Band bottom of a tetragonal array of quantum dots with space group P4/mmm

A particle in the infinite continuum has H = −∇²/(4π²) + V. The cell is spanned by perpendicular vectors of lengths 1, 1 and 1.5. With centres in fractional coordinates, V = −0.6 in a cube of side 0.52 (parallel to the axes) centred at (0, 0, 0); and V = 0 elsewhere. Bound its least energy E₀.

Bounds are rounded outwards (lower ones down, upper ones up), and each term in a sum's upper bound is rounded up. Percentage widths come from the printed numbers.

The cubes fill f = 0.52³/1.5 ≈ 0.093739 of the cell. So ⟨V⟩ ≈ −0.056243, its variance is σ² ≈ 0.03058, and −0.6 ≤ E₀ ≤ −0.0562. Wave vectors are listed in the reciprocal basis, so exp(2πi G·r) is periodic for integers G = (h, j, l), and |G|² = h² + j² + (4/9)l². The ground state is periodic, and every wave but the constant has kinetic energy t = |G|² ≥ 4/9. Temple's bound fails, since 4/9 − 0.6 doesn't exceed ⟨V⟩. Capping all those t at 4/9 lowers H to 4/9 + V minus 4/9 times the projector on the constant. So E is a lower bound if 4/9 + V − E is positive, with harmonic mean at least 4/9. At E = −0.254 that mean is 1/(0.093739/(4/9 − 0.346) + 0.906261/(4/9 + 0.254)) ≈ 0.44450.

The Fourier coefficients are V(G) = V f F S, where F is the product of sin x/x at x = π × side × each Cartesian component of G, and S is the mean of exp(−2πi G·r) over the centres. Let w sum |V(G)|² over a set of equivalent G, so that by Parseval the w total σ². Off the constant, H ≥ t − 0.6, so by the Schur complement any E below −7/45 with Σ w/(t − 0.6 − E) ≤ ⟨V⟩ − E is a lower bound. Try E = −0.1919, with F and w calculated from unrounded values:

G | count | t | F | S | w | w/(t − 0.4081) ≤
(0, 0, 1) | 2 | 4/9 | 0.814 | 1 | 0.004189 | 0.11526
(1, 0, 0) | 4 | 1 | 0.611 | 1 | 0.004723 | 0.00798
(1, 0, 1) | 8 | 13/9 | 0.497 | 1 | 0.006254 | 0.00604
(0, 0, 2) | 2 | 16/9 | 0.377 | 1 | 0.000899 | 0.00066
(1, 1, 0) | 4 | 2 | 0.373 | 1 | 0.001763 | 0.00111
(1, 1, 1) | 8 | 22/9 | 0.304 | 1 | 0.002334 | 0.00115
(1, 0, 2) | 8 | 25/9 | 0.230 | 1 | 0.00134 | 0.00057
(1, 1, 2) | 8 | 34/9 | 0.141 | 1 | 0.000501 | 0.00015

The remaining 0.00858, or 28% of σ², has t ≥ 4 and adds at most 0.00239. The total, 0.13531, is under ⟨V⟩ − E ≥ 0.13565, so E₀ ≥ −0.1919, which beats −0.254.

Now keep all waves below t = Λ, and write [g] for a function's matrix in them. Schur's bound subtracts ([V²] − [V]²)/(Λ − 0.6 − E) from [V]. Capping the kinetic energy at Λ replaces [V] by [1/(Λ + V − E)]⁻¹ − Λ + E, since a positive g is at least [1/g]⁻¹. Either way, E is a lower bound if t plus that matrix has no eigenvalue below E.

waves | Λ | Ritz (upper) | Schur | capped | width/(⟨V⟩ − E₀) | time
1 | 4/9 | −0.05 | −0.29 | −0.26 | 664% | 5 ms
17 | 2 | −0.081 | −0.101 | −0.097 | 51% | 6 ms
45 | 4 | −0.0870 | −0.0913 | −0.0910 | 13% | 8 ms
145 | 76/9 | −0.0872 | −0.0890 | −0.0889 | 5.4% | 34 ms
375 | 16 | −0.08776 | −0.08830 | −0.08829 | 1.7% | 0.2 s
1009 | 265/9 | −0.08786 | −0.08807 | −0.08807 | 0.66% | 2.1 s

So −0.08807 ≤ E₀ ≤ −0.08786. The table's percentages take ⟨V⟩ − E₀ as 0.031617. From 145 waves on, the width falls about as Λ^−1.7. The Ritz state has kinetic energy 0.044, and 22% of its weight in the cubes, which fill 9.4%.

Second-order perturbation theory has Σw/t ≈ 0.00943 + 0.00472 + 0.00433 + 0.00051 + 0.00088 + 0.00095 + 0.00048 + 0.00013, plus at most 0.00215. Its energy, in [−0.0799, −0.0776], is provably too high.

At other strengths:

V scaled by | ⟨V⟩ | capped, one wave | E₀ from 375 waves
−1 | 0.0562 | 0.0245 | [0.03998, 0.04019]
0.25 | −0.0141 | −0.0199 | [−0.01558, −0.01555]
1 | −0.0562 | −0.2540 | [−0.08829, −0.08776]
4 | −0.2250 | −2.0055 | [−1.074, −1.061]